Error bounds on the double occupancy of H in HSAs

HSAs lies in the yz plane, with z pointing from S to As and H on the +y side. It has S–H = 1.38 Å, S–As = 2.13 Å and ∠HSAs = 106°. Ĥ is the Coulomb Hamiltonian of 12 electrons (38 more are frozen) in 9 orbitals: 15a′² 16a′² 17a′² 18a′² 6a″² 19a′² of Hartree–Fock (RHF) in cc-pVDZ, and the 3 virtual combinations closest to the STO-3G space. Its rounded integrals define a finite-basis problem, not the continuum one. Energies are in mEh, with totals counted from E(RHF) = −2632.247 Eh. The Fock levels are 15a′ −1000 (72% on S), 16a′ −722 (64% on As), 17a′ −545 (57% on S), 18a′ −433 (55% on S), 6a″ −414 (87% on S), 19a′ −290 (93% on As), 7a″ 54 (87% on As), 20a′ 268 (60% on As) and 21a′ 376. Percentages are uncertified weights of orbitals on atoms and, below, of vectors in excitations i → a of the RHF determinant (only the largest are listed).

ψ is the lowest of 1316 ¹A′ states (in Cs), and A is the double occupancy of H, n↑n↓ in its atomic 1s orbital. Operators are projected on these states. Atomic orbitals are the valence STO-3G functions, projected on the active orbitals and Löwdin-orthogonalized. Enclose ⟨A⟩ in ψ from the means E, a and standard deviations σ, Δ of Ĥ, A in trial states φ: configuration interaction truncated by excitation rank. A sharp floor under the second level may be used. Bounds are rounded outwards. Widths are taken from the printed bounds; other table entries, intermediate steps and diagnostics use unrounded values.

As an exception, ratios quoted in the text come from the printed numbers. Bounds on sin θ are rounded up, and the worst-case cos θ down.

On the ¹A′ states, verified factorizations give A₋ = 0 ≤ A ≤ A₊ = 1. The determinant's Δ² = 0.434² is 33% 17a′ → 21a′, 14% 16a′ → 21a′ and 14% 15a′ → 21a′, and its σ² = 253² is 14% 17a′² → 21a′², 12% 18a′ 6a″ → 7a″ 20a′ and 9.2% 18a′² → 20a′². The second ¹A′ level (94% 19a′² → 7a″²), rounded down, is β = 87. A verified Cholesky factorization of Ĥ − β plus a rank-one term proves that only ψ lies below it (this step needs the whole matrix, and is not timed below).

Write ψ = φ cos θ + χ sin θ, with χ ⊥ φ. Any admixture of levels above β adds to the spread of φ's energy, so (Temple, Eckart) tan θ ≤ σ/(β − E), which for CISD is 78.57/(87 + 54.5): at worst, sin θ = 0.4855 and cos θ = 0.8742. If B ⪰ 0 has mean b in φ, Cauchy–Schwarz gives ⟨B⟩ ≥ ⟨ψ|B|φ⟩²/b ≥ (b cos θ − Δ sin θ)²/b for a positive bracket (Weinhold). Here a = 0.205 and Δ = 0.4038. For B = A the bracket is 0.205×0.8742 − 0.4038×0.4855 = −0.017, which adds nothing to A₋. For B = 1 − A the bracket is 0.795×0.8742 − 0.4038×0.4855 = 0.499, so ⟨A⟩ ≤ 1 − 0.499²/0.795 ≈ 0.69.

The same steps for each trial state, with the milliseconds taken to find it, give:
φ | dimension | ms | E | σ | a | Δ | sin θ ≤ | lower | upper
RHF | 1 | <0.1 | 0.0 | 253 | 0.251 | 0.434 | 0.946 | A₋ | A₊
CISD | 106 | 0.8 | −54.5 | 78.6 | 0.205 | 0.404 | 0.486 | A₋ | 0.69
CISDT | 396 | 8 | −56.1 | 60.4 | 0.205 | 0.403 | 0.389 | A₋ | 0.59
CISDTQ | 891 | 66 | −57.9 | 13.9 | 0.202 | 0.401 | 0.0952 | 0.13 | 0.29
CISDTQ5 | 1216 | 160 | −57.9 | 5.40 | 0.202 | 0.401 | 0.0373 | 0.172 | 0.233

The RHF value, 0.2511, is first excluded by CISDTQ5, and that proves that correlation in this space lowers ⟨A⟩ by 0.018 to 0.080. The width at CISDTQ5 is 123% of 0.0495, the distance from RHF's 0.2511 to the uncertified true 0.2016.

Diagonalization (uncertified) gives E₀ = −57.94 and ⟨A⟩ = 0.2016, and locates the slack. For some of the trial states, the table compares the bound on sin θ that an exact E₀ would allow with the true value, and then shows what the error χ is made of and how much it changes ⟨A⟩:
φ | E − E₀ | Eckart's √((E − E₀)/(β − E₀)) | true sin θ | χ | unsigned cosine of χ and (A − a)φ | linear term, sin 2θ ⟨χ, Aφ⟩ | ⟨A⟩ − a
CISD | 3.4 | 0.16 | 0.052 | 45% triples | 0.084 | −0.0035 | −0.0036
CISDT | 1.8 | 0.12 | 0.034 | 81% quadruples | 0.11 | −0.0030 | −0.0030
CISDTQ | 0.068 | 0.022 | 0.0052 | 82% 5-fold excitations | 0.042 | −0.00017 | −0.00017
CISDTQ5 | 0.0096 | 0.0082 | 0.0018 | 97% 6-fold excitations | 0.017 | −2.6×10⁻⁵ | −2.5×10⁻⁵

At CISDT, the bound on sin θ is 11 times the truth: it allows for an error only 145 above E₀, while the root-mean-square excitation is 1800. For CISDT, (A − a)φ is 59% singles and χ mainly quadruples, and taking the two as parallel overstates the linear term 9.1-fold.

With CISDTQ5's sin θ ≤ 0.0373, other observables are bounded too:
observable | range | RHF | a | Δ | lower | upper
dipole moment μ_y, Σqy over all charges q, about the centre of nuclear charge (in D) | [−18.2, 17.7] | 1.03 | 0.96 | 4.20 | 0.62 | 1.30
valence population of H, the number of electrons in its atomic orbital | [0, 2] | 1.002 | 1.009 | 0.628 | 0.961 | 1.057

Varying S–As, with new orbitals, CISDTQ5 gives:
S–As | β − E | σ | sin θ ≤ | range | a | Δ | lower | upper
1.90 Å | 189 | 4.82 | 0.0255 | [0, 1] | 0.218 | 0.413 | 0.197 | 0.240
2.13 Å | 145 | 5.40 | 0.0373 | [0, 1] | 0.202 | 0.401 | 0.172 | 0.233
2.50 Å | 104 | 7.20 | 0.0693 | [0, 1] | 0.19 | 0.396 | 0.14 | 0.26
2.90 Å | 81 | 10.4 | 0.128 | [0, 1] | 0.19 | 0.396 | 0.10 | 0.31
3.40 Å | 52 | 14.8 | 0.275 | [0, 1] | 0.19 | 0.396 | 0.03 | 0.45